The spectral gap from a supersymmetric partner

(a) On the line let W = (1/4)x|x| + 3x/2 and H₋ = −d²/dx² + W² − W′. Its gap Δ is the slowest relaxation rate of the diffusion dX = −2W(X)dt + √2·dB. Bound Δ.
(b) As in (a), with W = (3/2)x|x| + 3x/2.

Bounds are rounded outwards (lower ones down, upper ones up). Percentages come from the rounded numbers as printed.

(a) With Q = d/dx + W, H₋ = Q†Q annihilates the normalizable exp(−∫W). QQ† has the same spectrum without that zero, so Δ is the lowest level of H = QQ† = −d²/dx² + V, with V = W² + W′. V and its ground state are even, so only x > 0 is written. For x > 0, V = x⁴/16 + 3x³/4 + 9x²/4 + x/2 + 3/2.

As H = H₋ + 2W′ and
  2W′ − 3 = x ≥ 0
the Bakry–Émery bound is Δ ≥ 3.

For real w(x), integrating ‖ψ′ + wψ‖² by parts gives H = A†A + U, with A = d/dx + w and U = V + w′ − w² (w(0) = 0 leaves no boundary term). As A†A ≥ 0, Δ ≥ inf U, and a number lies under U if the difference can be written with no negative term.

With w = ax, U = x⁴/16 + 3x³/4 + (9/4 − a²)x² + x/2 + a + 3/2, and inf U is largest near a = 1.87. For w = 187x/100,
  w′ = 187/100 and w² = 34969x²/10000
  U = x⁴/16 + 3x³/4 − 12469x²/10000 + x/2 + 337/100
  U − 337/100 = x⁴/16 + 3x³/4 − 12469x²/10000 + x/2 = x(x − 2/3)²(x/16 + 1/3) + (1/2)x(x − 5/6)² + 31x²/10000 + x/216 ≥ 0
so Δ ≥ 337/100 = 3.37.

No orthogonality is needed for an upper bound on the partner. The state ψ = e^(−a²x²/2) has ⟨xⁿ⁺²⟩/⟨xⁿ⟩ = (n + 1)/(2a²) and ⟨x⟩ = 1/(√π·a), and kinetic energy a²/2. So ⟨H⟩ = a²/2 + 3/(64a⁴) + 3/(4√π·a³) + 9/(8a²) + 1/(2√π·a) + 3/2, which has a minimum near a = 1.38, and a = 11/8 gives Δ ≤ 121/128 + 192/14641 + 384/(1331√π) + 72/121 + 4/(11√π) + 3/2 < 3.4214.

So 3.3700 ≤ Δ ≤ 3.4214, a gap of 1.5% of Δ itself. Numerically (uncertified) Δ ≈ 3.42090. On the same scale the lower bounds 3.0000 and 3.3700 miss it by 12% and 1.5%, and the upper by 0.015%.

(b) For x > 0, V = 9x⁴/4 + 9x³/2 + 9x²/4 + 3x + 3/2.

As H = H₋ + 2W′ and
  2W′ − 3 = 6x ≥ 0
the Bakry–Émery bound is Δ ≥ 3.

With w = ax, U = 9x⁴/4 + 9x³/2 + (9/4 − a²)x² + 3x + a + 3/2, and inf U is largest near a = 3.28. For w = 13x/4,
  w′ = 13/4 and w² = 169x²/16
  U = 9x⁴/4 + 9x³/2 − 133x²/16 + 3x + 19/4
  U − 19/4 = 9x⁴/4 + 9x³/2 − 133x²/16 + 3x = (9/4)x²(x − 1/2)² + (27/4)x(x − 2/3)² + x²/8 ≥ 0
so Δ ≥ 19/4 = 4.75.

The state ψ = e^(−a²x²/2) has ⟨xⁿ⁺²⟩/⟨xⁿ⟩ = (n + 1)/(2a²) and ⟨x⟩ = 1/(√π·a), and kinetic energy a²/2. So ⟨H⟩ = a²/2 + 27/(16a⁴) + 9/(2√π·a³) + 9/(8a²) + 3/(√π·a) + 3/2, which has a minimum near a = 1.84, and a = 9/5 gives Δ ≤ 81/50 + 625/3888 + 125/(162√π) + 25/72 + 5/(3√π) + 3/2 < 5.004.

So 4.750 ≤ Δ ≤ 5.004, a gap of 5.1% of Δ itself. Numerically (uncertified) Δ ≈ 4.9967. On the same scale the lower bounds 3.000 and 4.750 miss it by 40% and 4.9%, and the upper by 0.15%.